A particle in a floor plan of nine rectangles

· A · ·
B C D ·
E F G H
I · · ·

The columns are 1, 4, 2 and 4 wide, and the rows, from the top, 1, 4, 2 and 2 high. Bound the lowest eigenvalue λ of the continuum −∇² in the lettered region, with ψ = 0 on its walls. Where is the coarse lower bound's slack?

Bounds are rounded outwards (lower ones down, upper ones up). Gaps come from the printed bounds.

Enlarging the region lowers λ, so the enclosing 11×9 box gives λ ≥ π²(1/121 + 1/81) ≥ 0.2034. Rounding it into a disc of the same area 56 also lowers it (Faber–Krahn), so λ ≥ 2.4048²π/56 ≥ 0.3244. Along a wall-to-wall chord of length ℓ, the kinetic energy is at least π²/ℓ² per unit probability. Summed over the axis-parallel chords through a point, 1/ℓ² is 1/121 + 1/64 = 185/7744 in E; 1/121 + 1/49 = 170/5929 in F; 1/64 + 1/49 = 113/3136 in B; 1/121 + 1/36 = 157/4356 in G; 1/49 + 1/49 = 2/49 in C; 1/49 + 1/36 = 85/1764 in D; and no less in A, H and I. So λ ≥ 185π²/7744 ≥ 0.2357.

The inscribed 7×6 rectangle BCDEFG gives λ ≤ 85π²/1764 ≤ 0.4756. A better trial state mixes the normalized ground states of two rectangles, each extended by zero: u₁ on BCDEFG (7×6, level 0.4756) and u₂ on ACF (4×7, level 0.8183). Where they overlap, (∫uᵢuⱼ, ∫∇uᵢ·∇uⱼ) is (0.837, 0.338) for u₁u₂. These are rounded to the safe side, and ψ = 5u₁ + u₂ has ∫ψ² ≥ 34.37 and ∫|∇ψ|² ≤ 16.0883, so λ ≤ 0.4681.

Hersch's method gives each shared edge its own number p, and adds p∫ψ² over that edge to the energy on one side and −p∫ψ² on the other, which changes nothing in total. Each rectangle then separates into intervals with these Robin coefficients at their ends (∞ at walls), and λ is at least the lowest rectangle's level. The table gives each interval's two coefficients and its ground state, with rounded constants and coordinates measured within the rectangle, and adds up the exact levels, each rounded down.

rectangle | x ends: ground state | y ends: ground state | level ≥
A | (∞, ∞): sin(πx/4) | (−1.06, ∞): sinh(0.427(1−y)) | 0.616 − 0.183 = 0.433
B | (∞, −0.96): sin(0.345x) | (0.45, ∞): sin(0.562(4−y)) | 0.119 + 0.315 = 0.434
C | (0.96, 0.39): sin(0.458x + 0.45) | (0.33, 1.06): sin(0.450(4−y) + 0.40) | 0.209 + 0.202 = 0.411
D | (−0.39, ∞): sin(0.397(2−x)) | (0.27, ∞): sin(0.514(4−y)) | 0.157 + 0.263 = 0.420
E | (∞, −0.84): sin(0.682x) | (3.07, −0.45): sinh(0.162y + 0.053) | 0.464 − 0.027 = 0.437
F | (0.84, 0.28): sin(0.423x + 0.47) | (∞, −0.33): sin(0.488y) | 0.178 + 0.238 = 0.416
G | (−0.28, 1.43): sin(0.313(2−x) + 0.22) | (∞, −0.27): sin(0.561y) | 0.097 + 0.314 = 0.411
H | (−1.43, ∞): sinh(1.43(4−x)) | (∞, ∞): sin(πy/2) | −2.045 + 2.467 = 0.422
I | (∞, ∞): sin(πx) | (∞, −3.07): sinh(3.07y) | 9.869 − 9.425 = 0.444

Hence λ ≥ 0.411, set by C and G. Subdividing tightens this. Each row below uses the optimal p on its grid for the lower bound, and Rayleigh–Ritz with piecewise biquadratic functions for the upper one. Graded parts grow as 1:3:5:… from both ends.

parts per side | numbers p | functions | lower | upper | gap/upper | time
1 | 10 | 21 | 0.414 | 0.431 | 3.9% | 7 ms
2 equal | 56 | 113 | 0.417 | 0.428 | 2.6% | 10 ms
4 equal | 256 | 513 | 0.4210 | 0.4265 | 1.3% | 40 ms
8 equal | 1088 | 2177 | 0.4233 | 0.4260 | 0.63% | 0.1 s
8 graded | 1088 | 2177 | 0.4245 | 0.4257 | 0.28% | 0.1 s
16 graded | 4480 | 8961 | 0.42531 | 0.42565 | 0.080% | 0.6 s

The certificate's 0.411 closes 86% of the gap between Faber–Krahn's 0.3244 and the upper bound 0.42565.

With undivided rectangles, the best p makes all 9 levels equal, and their Lagrange multipliers act as probabilities. On the best trial state the 9 inequalities have a total slack of 0.42565 − 0.414 ≈ 0.012. The shares, uncertified, are:

rectangle | multiplier | trial probability | slack
C | 71.9% | 72.1% | 59.2%
F | 12.1% | 13.1% | 0.8%
D | 10.2% | 9.8% | 12.0%
G | 2.7% | 2.3% | 13.3%
B | 1.5% | 1.5% | 3.6%
A | 1.2% | 0.9% | 8.3%
E | 0.3% | 0.3% | 1.2%
H | 0.1% | <0.1% | 1.5%
I | <0.1% | <0.1% | 0.1%